Bounds on the spin states of a dimer of σ-, π- and δ-bonded ions with seven electrons

The cluster has eight orbitals and seven electrons, with model parameters in eV:
- ions A and B: orbitals σ, π, π′ and δ at ε = 0, with σ raised by 0.3; U = 4, J = 0.8
Each atom has Σ εᵢnᵢ + U Σ nᵢ↑nᵢ↓, plus Kanamori's (U − 5J/2)nᵢnⱼ − 2J Sᵢ·Sⱼ + J(c†ᵢ↑c†ᵢ↓cⱼ↓cⱼ↑ + h.c.) for each pair of its orbitals. The hopping −t Σσ (c†ᵢσ cⱼσ + h.c.) has t = 0.4 for A(σ)–B(σ); t = 0.2 for A(π)–B(π) and A(π′)–B(π′); t = 0.05 for A(δ)–B(δ).

E(S) is this finite model's lowest energy with total spin S, measured from 14.7 eV, the rounded minimum without hopping. Which spin is lowest, and how much of the Hilbert space does a proof need?

Bounds are rounded outwards (lower ones down, upper ones up, after a tiny safety margin that can shift even round values). Unless stated otherwise, differences and percentages come from the printed numbers, and those marked ≤ are rounded up.

Write n(s) for an atom with n electrons and spin s. The atomic multiplets used below are
- A and B: 2(1) at 1.6 and 1.9; 3(3/2) at 4.8 and 5.1; 3(1/2) at 7.2, 7.5, 7.564 and 9.836; 4(2) at 9.9; 4(1) at 13.046, 13.1, 14.7 and 14.754; 5(3/2) at 21.1; 5(1/2) at 23.370 and 23.5

Sort the states of spin S into classes by the multiplet on each atom, merging classes that differ by a symmetry of the bond pattern. If a state's parts have lengths xₖ, then ⟨H⟩ ≥ Σ fₖxₖ² − 2Σ τₖₗxₖxₗ, where fₖ is class k's atomic energy and τₖₗ, for l < k, is the norm of the hopping between two classes. So this comparison matrix's lowest eigenvalue bounds E(S) from below. H also conserves the parity of the electron count in each of {A(σ), B(σ)}, {A(π), B(π)}, {A(π′), B(π′)} and {A(δ), B(δ)}, so each parity sector can have its own matrix, and E(S) is at least the least of their bounds. Numerically a lowest state lies in (odd, even, even, even) for S = 1/2 and 7/2. There the matrix has 46 classes for S = 1/2 and one class for S = 7/2, of which the table lists the main ones. Hopping within a class lowers f by the amount shown.

class | A B | f | τ to earlier rows, S = 1/2 | τ to earlier rows, S = 7/2 | x² at the bound, S = 7/2 | true weight
1 | 4(2) 3(3/2) | 0 | 0.100 within | 0.400 within | 1.000 | 1.000
2 | 4(1) 3(3/2) | 3.2 | 0.387 to 1, 0.100 within | no such state | – | –
3 | 4(1) 3(3/2) | 3.446 | 0.264 to 1, 0.0548 to 2, 0.0433 within | no such state | – | –
4 | 4(1) 3(3/2) | 5.154 | 0.183 to 1, 0.0380 to 2, 0.0624 to 3, 0.0901 within | no such state | – | –
5 | 4(1) 3(1/2) | 5.6 | 0.400 to 2, 0.201 to 3, 0.139 to 4, 0.200 within | no such state | – | –
6 | 4(1) 3(1/2) | 5.846 | 0.270 to 2, 0.122 to 3, 0.177 to 4, 0.0826 to 5, 0.0433 within | no such state | – | –
7 | 4(1) 3(1/2) | 5.964 | 0.191 to 3, 0.0784 to 4, 0.0674 to 6 | no such state | – | –
8 | 4(1) 3(1/2) | 7.2 | 0.136 to 3, 0.0945 to 4, 0.0482 to 6, 0.135 to 7 | no such state | – | –
9 | 4(1) 3(1/2) | 7.554 | 0.187 to 2, 0.177 to 3, 0.255 to 4, 0.0573 to 5, 0.0624 to 6, 0.0277 to 7, 0.0334 to 8, 0.0901 within | no such state | – | –
10 | 4(1) 3(1/2) | 7.564 | 0.205 to 3, 0.0843 to 4, 0.0667 to 6, 0.0274 to 9, 0.0912 within | no such state | – | –
11 | 5(3/2) 2(1) | 8 | 0.321 to 1, 0.0667 to 2, 0.110 to 3, 0.0759 to 4, 0.245 to 5, 0.310 to 6, 0.112 to 7, 0.166 to 8, 0.215 to 9, 0.120 to 10 | no such state | – | –
12 | 4(1) 3(1/2) | 8.236 | 0.0103 to 3, 0.200 to 4, 0.00365 to 6, 0.148 to 8, 0.0707 to 9, 0.122 to 11 | no such state | – | –
13 | 5(1/2) 2(1) | 10.4 | 0.328 to 2, 0.310 to 3, 0.215 to 4, 0.101 to 5, 0.110 to 6, 0.0396 to 7, 0.0586 to 8, 0.0759 to 9, 0.0392 to 10, 0.0432 to 12 | no such state | – | –
14 | 5(1/2) 2(1) | 10.57 | 0.326 to 3, 0.0766 to 4, 0.106 to 6, 0.0249 to 9, 0.0718 to 10 | no such state | – | –

With their entries unrounded, the whole matrices' lowest eigenvalues are at least −0.1905 and −0.4001. Next, keep all states below a cut in f. Alone they give an upper bound. Keeping their coupling to the rest, whose own block is replaced by floors from its comparison matrix, gives a lower bound. For S = 7/2 the cuts keep 8, 8, 8 and 8 of 8 states. The last row is a verified diagonalization, and the others took 67 s in all.

method | E(1/2) | E(3/2) | E(5/2) | E(7/2)
classes by charge alone | ≥ −0.278 | ≥ −0.333 | ≥ −0.374 | ≥ −0.401
classes by multiplet | ≥ −0.191 | ≥ −0.276 | ≥ −0.346 | ≥ −0.401
classes by multiplet and parity | ≥ −0.191 | ≥ −0.275 | ≥ −0.346 | ≥ −0.401
cut at 1 eV | [−0.191, −0.099] | [−0.275, −0.199] | [−0.346, −0.299] | [−0.401, −0.399]
cut at 3 eV | [−0.191, −0.099] | [−0.275, −0.199] | [−0.345, −0.299] | [−0.401, −0.399]
cut at 6 eV | [−0.188, −0.169] | [−0.269, −0.253] | [−0.338, −0.330] | [−0.401, −0.399]
cut at 10 eV | [−0.184, −0.183] | [−0.266, −0.265] | [−0.338, −0.337] | [−0.401, −0.399]
all states | [−0.1839, −0.1838] | [−0.2658, −0.2657] | [−0.3377, −0.3376] | [−0.4001, −0.3999]

For S = 7/2 the multiplet bound in the sector shown is tight to 10⁻⁶ eV before rounding. The ground state is an octet, and the sextet is 62.2 to 62.5 meV higher. Given its upper bound, the rows down to classes by charge alone already exclude the other spins shown. Successive intervals from S = 1/2 are in the ratio 1 : 0.88 : 0.76, where a Heisenberg coupling gives 1 : 5/3 : 7/3 and pure double exchange gives equal ones.

With every hopping scaled, the bound by multiplet and parity and a numerical eigenvector give these brackets.

factor | E(1/2) | E(3/2) | E(5/2) | E(7/2) | width/|E(7/2)|
0.25 | [−0.03046, −0.03036] | [−0.05440, −0.05427] | [−0.07759, −0.07747] | [−0.10001, −0.09999] | ≤0.03%
0.5 | [−0.07203, −0.07131] | [−0.1180, −0.1168] | [−0.16063, −0.15973] | [−0.20001, −0.19999] | ≤0.02%
1.5 | [−0.361, −0.334] | [−0.479, −0.444] | [−0.559, −0.532] | [−0.60001, −0.59999] | ≤0.01%
2 | [−0.594, −0.522] | [−0.740, −0.649] | [−0.806, −0.741] | [−0.80001, −0.79999] | ≤0.01%